A particle in a polyiamond of 40 triangles

·· ·· ·· ·· ·· ·· ·· ▲A ·· ··
·· ▼B ▲C ▼D ▲E ▼F ▲G ▼H ▲I ▼J
·· ▲K ▼L ▲M ▼N ▲O ▼P ▲Q ▼R ··
▲S ▼T ▲U ▼V ▲W ▼X ▲Y ▼Z ▲a ▼b
▼c ▲d ▼e ▲f ▼g ▲h ▼i ▲j ·· ··
·· ▼k ·· ▼l ▲m ▼n ·· ·· ·· ··

These equilateral triangles of side 1 are joined along their common edges. Bound the lowest eigenvalue λ₁ of the continuum −∇² with hard walls. Where is the particle?

Bounds are rounded outwards (lower ones down, upper ones up), and the tabulated levels μ are rounded down. Gaps come from the printed bounds.

The area is 10√3, so Faber–Krahn gives λ₁ ≥ 1.048. Along the three lattice directions, chord lengths ℓ are at most (5, 5, 5) in V and W; (5, 5, 4) in C, E, M, U, X, Y, g and h; (5, 4, 4) in D, L, N, O, T, e, f and i. Each chord costs at least π²/ℓ², |∇ψ|² is 2/3 of the three squared derivatives' sum, and no triangle, listed or not, has a smaller Σ1/ℓ² than the first, so λ₁ ≥ (2π²/3)(1/25 + 1/25 + 1/25) ≥ 0.7895.

Crouzeix–Raviart functions are linear on each triangle and match only at edge midpoints. Their lowest level μ obeys μu = 16u − 4s, where s sums u over the other edges of an edge's two triangles. By Collatz–Wielandt, the largest s/u for any positive u on the 49 inner edges bounds μ from below:

edge | u | s | s/u ≤
AH | 16 | 35 + 23 = 58 | 3.625
BC | 17 | 24 + 39 = 63 | 3.706
CD | 24 | 17 + 39 + 33 = 89 | 3.709
CL | 39 | 17 + 24 + 37 + 66 = 144 | 3.693
DE | 33 | 24 + 35 + 63 = 122 | 3.697
EF | 35 | 33 + 63 + 34 = 130 | 3.715
EN | 63 | 33 + 35 + 81 + 85 = 234 | 3.715
FG | 34 | 35 + 35 + 56 = 126 | 3.706
GH | 35 | 16 + 34 + 56 + 23 = 129 | 3.686
GP | 56 | 34 + 35 + 79 + 60 = 208 | 3.715
HI | 23 | 16 + 35 + 12 + 20 = 83 | 3.609
IJ | 12 | 23 + 20 = 43 | 3.584
IR | 20 | 23 + 12 + 36 = 71 | 3.550
KL | 37 | 39 + 32 + 66 = 137 | 3.703
KT | 32 | 37 + 27 + 55 = 119 | 3.719
LM | 66 | 39 + 37 + 81 + 87 = 244 | 3.697
MN | 81 | 63 + 66 + 87 + 85 = 301 | 3.717
MV | 87 | 66 + 81 + 81 + 95 = 323 | 3.713
NO | 85 | 63 + 81 + 79 + 93 = 316 | 3.718
OP | 79 | 56 + 85 + 93 + 60 = 294 | 3.722
OX | 93 | 85 + 79 + 97 + 85 = 346 | 3.721
PQ | 60 | 56 + 79 + 36 + 52 = 223 | 3.717
QR | 36 | 20 + 60 + 52 = 132 | 3.667
QZ | 52 | 60 + 36 + 63 + 34 = 193 | 3.712
ST | 27 | 32 + 13 + 55 = 100 | 3.704
Sc | 13 | 27 + 20 = 47 | 3.616
TU | 55 | 32 + 27 + 81 + 64 = 204 | 3.710
UV | 81 | 87 + 55 + 64 + 95 = 301 | 3.717
Ue | 64 | 55 + 81 + 43 + 57 = 236 | 3.688
VW | 95 | 87 + 81 + 97 + 88 = 353 | 3.716
WX | 97 | 93 + 95 + 88 + 85 = 361 | 3.722
Wg | 88 | 95 + 97 + 67 + 66 = 325 | 3.694
XY | 85 | 93 + 97 + 63 + 63 = 316 | 3.718
YZ | 63 | 52 + 85 + 63 + 34 = 234 | 3.715
Yi | 63 | 85 + 63 + 53 + 32 = 233 | 3.699
Za | 34 | 52 + 63 + 10 = 125 | 3.677
ab | 10 | 34 | 3.400
cd | 20 | 13 + 43 + 17 = 73 | 3.650
de | 43 | 64 + 20 + 17 + 57 = 158 | 3.675
dk | 17 | 20 + 43 = 63 | 3.706
ef | 57 | 64 + 43 + 67 + 38 = 212 | 3.720
fg | 67 | 88 + 57 + 38 + 66 = 249 | 3.717
fl | 38 | 57 + 67 + 14 = 138 | 3.632
gh | 66 | 88 + 67 + 53 + 36 = 244 | 3.697
hi | 53 | 63 + 66 + 36 + 32 = 197 | 3.717
hn | 36 | 66 + 53 + 14 = 133 | 3.695
ij | 32 | 63 + 53 = 116 | 3.625
lm | 14 | 38 + 14 = 52 | 3.715
mn | 14 | 36 + 14 = 50 | 3.572

So μ ≥ 16 − 4×361/97 = 108/97, from WX. Liu's bound 1/λ₁ ≤ 1/μ + (0.1893h)² allows for what such functions miss on triangles of side h. With h = 1 it gives λ₁ ≥ 1.070. From above, take a continuous piecewise linear ψ with these values on the lattice with h = 1/2, where dots lie on the wall:

                                 ·
                               ·   ·
     ·   ·   ·   ·   ·   ·   ·   2   ·   ·   ·
       ·   2   5   7   7   7   5   3   1   ·
         ·   7  12  13  13  10   7   3   ·
       ·   7  14  17  18  15  11   5   ·
     ·   7  13  18  20  18  14   8   ·   ·   ·
   ·   5  11  16  19  19  15   9   3   1   ·
 ·   3   7  12  16  17  15   9   ·   ·   ·
   ·   3   6   9  12  12   8   3   ·
     ·   2   ·   6   8   6   ·   ·   ·
       ·   ·   ·   3   3   ·
         ·       ·   ·   ·

With Σψ² = 6797 and Σψψ′ = 18653 over neighbouring pairs, λ₁ ≤ 32(20391 − 18653)/(20391 + 18653) ≤ 1.425. On finer meshes, the same two methods give:

h | edges | μ | lower | upper | gap/upper | time
1/2 | 218 | 1.2675 | 1.253 | 1.413 | 11% | 10 ms
1/4 | 916 | 1.305 | 1.301 | 1.360 | 4.3% | 30 ms
1/8 | 3752 | 1.320 | 1.319 | 1.342 | 1.7% | 80 ms
1/16 | 15184 | 1.32597 | 1.3257 | 1.3346 | 0.67% | 1.0 s (also bounding λ₂ to λ₅)

Given λ₂ ≥ 2.93 from the last mesh, Lehmann–Goerisch with 3289 quartic functions narrows this to 1.330088 ≤ λ₁ ≤ 1.330124.

From the largest down, the probabilities in the best trial state, and in brackets those of the Crouzeix–Raviart eigenvector at h = 1 (both uncertified), are W 9.8% (9.1%), V 9.1% (8.1%), X 9.1% (9.0%), O 8.4% (7.9%), M 7.5% (6.5%), N 7.3% (6.3%), g 5.7% (5.6%), U 5.1% (4.7%), P 4.5% (4.6%), Y 4.2% (5.3%), e 2.9% (3.0%), f 2.8% (3.0%) and the other 28 together 23.6% (26.9%).